Bose–Bose mixture on the rectangular lattice at filling 1/2 + 1/4

Each site of the infinite rectangular lattice holds any number of bosons a and b, with n = n_a + n_b. A site has 2 horizontal bonds and 2 vertical bonds.
H = −Σ_horizontal K_ij − 2 Σ_vertical K_ij + Σ u_i, with K_ij = a_i†a_j + ½b_i†b_j + h.c. and u = 20n_a(n_a − 1) + 20n_b(n_b − 1) − 20n_a n_b.
Bound e, the lowest energy per site at mean density ⟨n_a⟩ = 1/2 and ⟨n_b⟩ = 1/4.

Bounds and percentage ranges are rounded outwards (lower ends down, upper ends up). Gaps and other percentages come from the printed numbers.

Anderson's bound writes H as a sum of overlapping cluster Hamiltonians h, each at least its lowest level. A chemical potential handles the density: replacing u by v = u + 3.55n_a + 17.45n_b shifts e by 6.1375. Each h conserves N = Σ n, so small N can be diagonalized (levels at or near the minimum are rounded down, to certified floors). For the tail of large N, h is bounded by a sum of one-site floors, since K_ij ≤ κ_i + κ_j with κ = n_a + ½n_b, and minimizing over the composition gives u ≥ 5n² − 20n. Of the coefficients of n_a and n_b, the lower is used for n.
A horizontal bond has h = −K₁₂ + (1/6)(v₁ + v₂). On |a, b⟩, |ab, 0⟩ (symmetrized) it is [7/2, −3/2; −3/2, 1/6]. For N = 0…5 the lowest levels, with their (N_a, N_b), are 0, −0.4084 (1, 0), −0.409 (1, 1), −0.4084 (2, 1), −0.374 (2, 2), 1.89 (3, 2), and none is below 5.106 from there to N = 8. For whole n the floor is (5/6)n² − (449/120)n ≥ 3n − 409/30 on each end, so h ≥ 3N − 409/15, which is at least −0.2667 from N = 9 on.
A vertical bond has 2 times the h of a horizontal bond.
So e ≥ −6.1375 − 0.409 − 0.818 ≥ −7.365.

Trial states bound e from above. The best Gutzwiller product of one-site states that was found has probabilities P(0), P(1), … ≈ 0.497, 0.264, 0.232, 0.007, <0.001, … with |⟨a⟩| = 0.50 and |⟨b⟩| = 0.34. From its unrounded amplitudes, on-site energy −4.523 and hopping −1.809 give e ≤ −6.332. Products of clusters of 2 sites, holding 1/2 of the vertical bonds, give −6.402. Those of 3 sites, holding 2/3 of the vertical bonds, give −6.429.

In the table, a cluster's bonds first have equal weights within a class, each with its share of its ends. Then each u, n_a, n_b and bond gets its own weight. The chemical potential is optimized for every entry. Sectors up to the listed N are certified one by one, on symmetric states, which hold the lowest level by Perron–Frobenius. Gaps from the reweighted bounds to −6.429 are relative to T = 1.92, the size of the hopping energy in the cluster product.
clusters | sites | N ≤ | states in the largest sector | e ≥ (equal) | e ≥ (reweighted) | gap | seconds
bonds | 2, 2 | 18 | 50 | −7.364 | −7.364 | 49% | 1
pairs of adjacent bonds of one class | 3, 3 | 14 | 656 | −7.039 | −7.037 | 32% | 5
4-rings | 4 | 18 | 12100 | −7.014 | −7.014 | 30% | 14

At the optimum the 4-site cluster has N = 3, and P(n) ≈ 0.487, 0.283, 0.224, 0.006, <0.001, …, against 0.495, 0.266, 0.232, 0.007, <0.001, … in the cluster product. Thus −7.014 ≤ e ≤ −6.429, and the Gutzwiller bound is too high by 5.0% to 36% of T.

With the hopping scaled by s, using reweighted bonds:
s | e ≥ | Gutzwiller e ≤
1/4 | −5.438 | −5.254
1/2 | −5.992 | −5.555
3/4 | −6.642 | −5.912
5/4 | −8.138 | −6.817
3/2 | −8.951 | −7.363
2 | −10.648 | −8.609
As e is concave in s, the true hopping energy at s = 1 is at least (−10.648 + 6.429)/1 = −4.219 and at most (−6.429 + 5.438)/0.75 < −1.321.